The saturation field of a spin-½ Heisenberg strip with three sites, two squares and one hexagon per cell

Each cell n ∈ ℤ has spins aₙ, bₙ and cₙ of length ½ (ħ = 1), and

H = H₀ − h Sᶻ_total, with H₀ = Σₙ [aₙ·bₙ − 0.75 aₙ·cₙ + aₙ·aₙ₊₁ + bₙ·cₙ₊₁ + cₙ·aₙ₊₂].

Bracket h_sat, the least h at which the polarized state is a ground state.

Bounds are rounded outwards (lower ones down, upper ones up), but values after ≈ are rounded to the nearest.

The polarized state has ⟨H₀⟩ = 4 × 1/4 − 0.75 × 1/4 = 0.8125 per cell. A magnon (one spin lowered by a step) of momentum k costs an eigenvalue of h + T, where the Hermitian matrix T has

T_aa = −1.625 + cos k, T_bb = −1, T_cc = −0.625, T_ab = 0.5, T_ac = −0.375 + 0.5 e^(−2ik), T_bc = 0.5 e^(ik).

With u = cos k, det(h + T) = h³ + uh² − 3.25h² + 0.75u²h − 1.625uh + 2h + u³ − 0.75u² − 0.5625u + 0.3125. This is h(h − 1.5)(h − 0.75) at k = 0 and h³ − 4.25h² + 4.375h − 0.875 at k = π. Over all k, the largest root in h occurs at k = π. Below it a magnon lowers the energy, so h_sat ≥ h₁ ≈ 2.798288.

For each spin let ν = ½ − Sᶻ and β = S⁺. Then, summing the quadratic form over sites, H = const + β†(h + T)β + V, with

V = Σₙ [ν(aₙ)ν(bₙ) − 0.75 ν(aₙ)ν(cₙ) + ν(aₙ)ν(aₙ₊₁) + ν(bₙ)ν(cₙ₊₁) + ν(cₙ)ν(aₙ₊₂)].

Magnons attract through ν(aₙ)ν(cₙ), so h₁ might not suffice.

From above, H is the sum of the translates of

K = a₂·b₂ − (3/4) a₂·c₂ + a₂·a₃ + b₁·c₂ + c₁·a₃ − h[(1/2) (aᶻ₂ + aᶻ₃ + bᶻ₁ + bᶻ₂ + cᶻ₁ + cᶻ₂)],

whose polarized state lies below all its states with 1, 2, 3 and 4 magnons beyond h ≈ 3.221, 2.583, 2.147 and 1.291 respectively (no larger number needs more than the highest of these), so h_sat ≤ 3.221. Adding to K the best terms that cancel between translates gives 2.79829.

So 2.79828 ≤ h_sat ≤ 2.79829, which is within 0.00001 of h₁. The upper bound comes from K with the best terms added, by a separate certificate that is not printed.

With coupling g on aₙ·bₙ + aₙ·aₙ₊₁ + bₙ·cₙ₊₁ + cₙ·aₙ₊₂, the cluster c₁…a₄ confirms each h₁ as h_sat to 0.00001:

g | h₁ | reached at
0.25 | 0.5769 | k ≈ 0.588π
0.5 | 1.2139 | k = π
1.5 | 4.4213 | k = π
2 | 6.0534 | k = π
3 | 9.3262 | k = π